The dipole polarizability of a Coulomb well with a repulsive 1/r² core, in two dimensions

One particle moves in the 2D continuum with H = −½∇² + V and V = 9/(2r²) − 7/(2r). The positive function ψ = r³ exp(−r) solves Hψ = Eψ with E = −1/2, and so is the ground state. For W = r cos φ, bound α = 2⟨Wψ|(H − E)⁻¹|Wψ⟩/⟨ψ|ψ⟩ from both sides, using only averages in ψ. Bounds are rounded outwards. Widths are taken from the printed bounds; other table entries, intermediate steps and diagnostics use unrounded values.

As an exception, percentages come from the printed numbers.

The density ψ² has ⟨r⟩ = 4, ⟨r²⟩ = 18, ⟨r³⟩ = 90 and ⟨r⁴⟩ = 495. With u = rψ′/ψ, ⟨u²⟩ = 3, ⟨u²r⟩ = 18 and ⟨u²r²⟩ = 117, and by parts ⟨2urᵏ⟩ = −(k + 2)⟨rᵏ⟩. The angular factor Y = cos φ has mean square 1/2, and −r²∇²Y = Y.

For a trial response Fψ, the energy above E is ½⟨|∇F|²⟩, so Hylleraas's principle reads α ≥ ⟨4FW − |∇F|²⟩. With F = f(r)Y this is (1/2)⟨4fr − f′² − f²/r²⟩. The best multiple of r gives Kirkwood's α ≥ (1/2)×36²/2 = 324. Adding r² gives the matrix [2, 12; 12, 90] and source v = (36, 180), so f = 30r − 2r² and α ≥ (1/2)×720 = 360.

From above, take any flow J that carries the induced charge, −∇·(ψ²J) = 2ψ²W. Then ⟨4FW − |∇F|²⟩ = ⟨|J|² − |J − ∇F|²⟩, so α ≤ ⟨|J|²⟩ (Thomson's principle), with no need for a gap. For J = aY r̂ + br∇Y, any a(r) fixes b = 2r² + ra′ + (1 + 2u)a, and α ≤ (1/2)⟨a² + b²⟩. A purely angular flow gives α ≤ 2⟨r⁴⟩ = 990. For a = c, the bound is (1/2)[1980 − 2×108c + Bc²], with B = 4×3 − 2 = 10. At c = 54/5 it is α ≤ 2034/5 = 406.8. Two terms have B = [10, 48; 48, 270] and the source 3v, so a = 90/11 + 6r/11 and α ≤ 4410/11 ≈ 400.91.

With n terms on each side (powers 1, 2, 3, 4, … in f, and one lower in a):
n | ms | α ≥ | α ≤ | width/α
1 | 0.5 | 324 | 407 | 21%
2 | 2 | 360 | 401 | 10%
3 | 3 | 382 | 400 | 4.5%
4 | 7 | 391.5 | 399.6 | 2.0%
6 | 12 | 397.2 | 399.4 | 0.55%
8 | 19 | 398.60 | 399.28 | 0.17%
12 | 40 | 399.14 | 399.27 | 0.033%

Before rounding, the width is exactly ⟨|J − ∇F|²⟩. The flow accounts for 9.4% of it at n = 1 and 4.4% at n = 2. Kirkwood's value, 324, is 19% too low. Read backwards with the last row, Unsöld's α ≤ 2⟨W²⟩/Δ limits the gap Δ from E to this channel's spectrum to at most 0.04510. The continuum is 1/2 above E, so the channel holds a bound state.